Density-matrix bounds for SiBr₂ as the Si–Br1 bond stretches, (6e, 5o)

The model geometry is C2v, with these bond lengths in Å: each Si–Br 2.26. Angle: Br1–Si–Br2 102°. From there Si–Br1 is set to r = 1.9, 2.26, 2.7, 3.3 and 3.8 Å, the pieces moving rigidly. At each point H is the Coulomb Hamiltonian of 6 electrons in the 5 natural orbitals of a ¹A′ CASSCF/cc-pVDZ solution, with 39 inner orbitals (29 a′, 10 a″) kept full. This finite model is defined by its integrals in double precision, and its lower bounds say nothing about the continuum.

Orbitals at 2.26 Å (Cs labels; main atomic weights):
1 (a″): Br1 4pπ
2 (a′): σ(Si–Br1); Br1 4p 71%, Si 3p 15%
3 (a′): on Si; Si 3s 65%, Si 3p 28%
4 (a″): Si 3pπ
5 (a′): σ*(Si–Br1); Si 3p 48%, Br1 4p 23%, non-valence 18%

E(r) is H's lowest singlet eigenvalue, in millihartree (mEh) from −5433.767 hartree. The correlation energy will mean its depth below the restricted Hartree–Fock solution of H that is reached from Φ, the closed-shell determinant of these orbitals with most weight in that state. How do the lower bounds hold up along this path, and do MP2 or coupled cluster fall below them?

Energy bounds are rounded outwards (lower ones down, upper ones up), and MP2, CCSD and CCSD(T) energies towards E. The bounds' gaps, and the percentages that follow, come from the printed numbers.

⟨H⟩ is linear in the one- and two-electron density matrices (the moments), so its minimum under conditions that every state obeys is a lower bound, here certified in interval arithmetic. The minimizing moments are called the optimum. With annihilators a, occupations n = a†a and their total N, ⟨B†B⟩ ≥ 0 for any linear combination B of monomials aa (D), a†a† (Q) or a†a (G). For aaa (T1) or a†aa (T2), the three-electron terms cancel in ⟨B†B + BB†⟩ ≥ 0. The moments are spin-invariant, and obey the sum rules ⟨X(N − 6)⟩ = ⟨XS_z⟩ = 0 for X = 1 or a†a.

Full CI gives the trial state Ψ (¹A′), which is numerically exact, so the gaps below are the lower bounds' own slack.
r | natural occupations | weight of Φ | correlation energy | E ≤
1.9 Å | 2.00 1.99 1.92 0.08 0.01 | 0.96 | 29.3 | 28.745
2.26 Å | 1.99 1.98 1.93 0.08 0.02 | 0.95 | 32.5 | −32.772
2.7 Å | 1.99 1.96 1.92 0.07 0.05 | 0.94 | 36.6 | −12.062
3.3 Å | 1.99 1.94 1.88 0.12 0.07 | 0.91 | 43.8 | 35.659
3.8 Å | 2.00 1.94 1.71 0.29 0.06 | 0.83 | 58.4 | 63.830

Lower bounds, with each gap as a share of the correlation energy:
r | DQ | DQG | DQG+T1 | DQG+T1+T2
1.9 Å | 11.32 (59%) | 27.947 (2.7%) | 28.562 (0.62%) | 28.740 (0.017%)
2.26 Å | −55.6 (70%) | −34.121 (4.2%) | −33.004 (0.71%) | −32.781 (0.028%)
2.7 Å | −39.7 (76%) | −14.17 (5.8%) | −12.334 (0.74%) | −12.070 (0.022%)
3.3 Å | 5.8 (68%) | 33.58 (4.7%) | 35.361 (0.68%) | 35.653 (0.014%)
3.8 Å | 45.73 (31%) | 62.461 (2.3%) | 63.593 (0.41%) | 63.822 (0.014%)
mean seconds | 0.02 | 0.04 | 0.07 | 0.2

Next is the DQG optimum, uncertified. An eigenvalue is the least value of a condition's mean square over B with coefficients of norm 1 (– if above −10⁻⁵).
r | DQG gap | largest difference from Ψ's occupations | T1 eigenvalue | T2 eigenvalue | gap closed by T1
1.9 Å | 0.798 | 0.0013 | −0.0014 | −0.0021 | 77%
2.26 Å | 1.349 | 0.0042 | −0.0030 | −0.0049 | 83%
2.7 Å | 2.108 | 0.010 | −0.0062 | −0.011 | 87%
3.3 Å | 2.079 | 0.013 | −0.0084 | −0.014 | 86%
3.8 Å | 1.369 | 0.0097 | −0.0069 | −0.010 | 83%

At 2.26 Å, Ψ has the leading weights |22200⟩ 0.951, |22020⟩ 0.035, |20202⟩ 0.0067 (digits are occupations of that point's natural orbitals, in order). The DQG optimum violates T2, for example on orbitals 2 [σ(Si–Br1)], 4 [Si 3pπ] and 5 [σ*(Si–Br1)]. Take B₁ = a†₅↓a₄↑a₂↑ and B₂ = a†₄↓a₅↑a₂↑ (braces are anticommutators).
rounded mean of | Ψ | DQG
{B₁†, B₁} = n₂↑n₄↑(1−n₅↓) + (1−n₂↑)(1−n₄↑)n₅↓ = n₅↓ + n₂↑n₄↑ − n₂↑n₅↓ − n₄↑n₅↓ | 0.0427 | 0.0399
{B₂†, B₂} = n₂↑(1−n₄↓)n₅↑ + (1−n₂↑)n₄↓(1−n₅↑) | 0.0022 | 0.0009
{B₁†, B₂} = −[n₂↑ + (1−n₂↑)]a†₄↑a†₄↓a₅↓a₅↑ = −a†₄↑a†₄↓a₅↓a₅↑ | −0.0065 | −0.0091
In the last column the cross term's size exceeds the Cauchy–Schwarz limit √(0.0399×0.0009) = 0.0060. For B = B₁ + 4B₂, ⟨B†B + BB†⟩ = 0.0399 + 16×0.0009 − 8×0.0091 = −0.0185, against 0.0259 in Ψ. Alone, this 2×2 block gives E ≥ −34.031, closing 6.7% of the gap.

That optimum also violates T1, for example on orbitals 3 [on Si], 4 [Si 3pπ] and 5 [σ*(Si–Br1)]. Take B₁ = a₅↓a₅↑a₃↑ and B₂ = a₄↓a₄↑a₃↑.
rounded mean of | Ψ | DQG
{B₁†, B₁} = n₃↑n₅↑n₅↓ + (1−n₃↑)(1−n₅↑)(1−n₅↓) = 1 − n₃↑ − n₅↑ − n₅↓ + n₃↑n₅↑ + n₃↑n₅↓ + n₅↑n₅↓ | 0.0424 | 0.0393
{B₂†, B₂} = n₃↑n₄↑n₄↓ + (1−n₃↑)(1−n₄↑)(1−n₄↓) | 0.0020 | 0.0006
{B₁†, B₂} = [n₃↑ + (1−n₃↑)]a†₅↑a†₅↓a₄↓a₄↑ = a†₅↑a†₅↓a₄↓a₄↑ | 0.0065 | 0.0091
In the last column the cross term's size exceeds the Cauchy–Schwarz limit √(0.0393×0.0006) = 0.0049. For B = B₁ − 3B₂, ⟨B†B + BB†⟩ = 0.0393 + 9×0.0006 − 6×0.0091 = −0.0099, against 0.0214 in Ψ. Alone, this 2×2 block gives E ≥ −34.033, closing 6.5% of the gap.

At 2.7 Å, where the DQG gap is largest in mEh, Ψ has the leading weights |22200⟩ 0.942, |22020⟩ 0.027, |20202⟩ 0.012. The DQG optimum violates T1, for example on orbitals 2 [σ(Si–Br1)] and 3, 5 [σ*(Si–Br1)]. Take B₁ = a₅↑a₂↓a₂↑ and B₂ = a₅↑a₃↑a₂↓.
rounded mean of | Ψ | DQG
{B₁†, B₁} = n₂↑n₂↓n₅↑ + (1−n₂↑)(1−n₂↓)(1−n₅↑) = 1 − n₂↑ − n₂↓ − n₅↑ + n₂↑n₂↓ + n₂↑n₅↑ + n₂↓n₅↑ | 0.0068 | 0.0062
{B₂†, B₂} = n₂↓n₃↑n₅↑ + (1−n₂↓)(1−n₃↑)(1−n₅↑) | 0.0051 | 0.0019
{B₁†, B₂} = −[n₂↓n₅↑ − (1−n₂↓)(1−n₅↑)]a†₂↑a₃↑ = (1 − n₂↓ − n₅↑)a†₂↑a₃↑ | −0.0046 | −0.0051
In the last column the cross term's size exceeds the Cauchy–Schwarz limit √(0.0062×0.0019) = 0.0034. For B = B₁ + B₂, ⟨B†B + BB†⟩ = 0.0062 + 0.0019 − 2×0.0051 = −0.0021, against 0.0027 in Ψ. Alone, this 2×2 block gives E ≥ −14.11, closing 2.8% of the gap.

That optimum also violates T2, for example on orbitals 2 [σ(Si–Br1)] and 3, 5 [σ*(Si–Br1)]. Take B₁ = a†₅↓a₅↑a₂↑ and B₂ = a†₅↓a₅↑a₃↑.
rounded mean of | Ψ | DQG
{B₁†, B₁} = n₂↑n₅↑(1−n₅↓) + (1−n₂↑)(1−n₅↑)n₅↓ = n₅↓ + n₂↑n₅↑ − n₂↑n₅↓ − n₅↑n₅↓ | 0.0013 | 0.0019
{B₂†, B₂} = n₃↑n₅↑(1−n₅↓) + (1−n₃↑)(1−n₅↑)n₅↓ | 0.0015 | 0.0004
{B₁†, B₂} = [n₅↑(1−n₅↓) − (1−n₅↑)n₅↓]a†₂↑a₃↑ = (n₅↑ − n₅↓)a†₂↑a₃↑ | 0.0013 | 0.0023
In the last column the cross term's size exceeds the Cauchy–Schwarz limit √(0.0019×0.0004) = 0.0009. For B = B₁ − B₂, ⟨B†B + BB†⟩ = 0.0019 + 0.0004 − 2×0.0023 = −0.0023, against 0.0002 in Ψ. Alone, this 2×2 block gives E ≥ −14.14, closing 1.4% of the gap.

At 3.8 Å, Ψ has the leading weights |22200⟩ 0.830, |22020⟩ 0.136, |20202⟩ 0.021. The DQG optimum violates T2, for example on orbitals 3 [σ(Si–Br1)] and 4 [σ*(Si–Br1)]. Take B₁ = a†₃↓a₄↑a₃↑ and B₂ = a†₄↓a₄↑a₃↑.
rounded mean of | Ψ | DQG
{B₁†, B₁} = n₃↑(1−n₃↓)n₄↑ + (1−n₃↑)n₃↓(1−n₄↑) = n₃↓ − n₃↑n₃↓ + n₃↑n₄↑ − n₃↓n₄↑ | 0.0018 | 0.0036
{B₂†, B₂} = n₃↑n₄↑(1−n₄↓) + (1−n₃↑)(1−n₄↑)n₄↓ | 0.0001 | −0.0009
{B₁†, B₂} = −[n₃↑n₄↑ − (1−n₃↑)(1−n₄↑)]a†₄↓a₃↓ = (1 − n₃↑ − n₄↑)a†₄↓a₃↓ | −0.0004 | −0.0039
The last column's −0.0009 for B₂ is already impossible, and the cross term makes it worse. For B = B₁ + B₂, ⟨B†B + BB†⟩ = 0.0036 − 0.0009 − 2×0.0039 = −0.0051, against 0.0011 in Ψ. Alone, this 2×2 block, the better of two tried, gives E ≥ 62.552, closing 6.6% of the gap.

MP2, CCSD (iterated from the CISD amplitudes) and CCSD(T) are floating-point values for the same H, on the restricted Hartree–Fock solution that Φ relaxes to.
r | HOMO–LUMO gap (hartree) | MP2 | CCSD | CCSD(T)
1.9 Å | 0.49 | 41.2 | 28.832 | 28.768
2.26 Å | 0.48 | −19.4 | −32.41 | −32.657
2.7 Å | 0.44 | 3.0 | −11.23 | −11.76
3.3 Å | 0.35 | 54.7 | 36.83 | 36.07
3.8 Å | 0.25 | 91.3 | 64.58 | 63.899
All the values shown lie above the upper bounds, and so above E.

One point's lower bound and another's upper bound enclose E(3.8 Å) − E(2.26 Å), which the trial energies put at 96.602.
conditions | at least | at most | width over that
DQG | 62.461 − (−32.772) = 95.233 | 63.830 − (−34.121) = 97.951 | 2.8%
DQG+T1 | 63.593 − (−32.772) = 96.365 | 63.830 − (−33.004) = 96.834 | 0.49%
DQG+T1+T2 | 63.822 − (−32.772) = 96.594 | 63.830 − (−32.781) = 96.611 | 0.018%
DQG proves that 2.26 Å is the lowest of these points in this orbital space, whereas DQ cannot rule out 2.7 Å.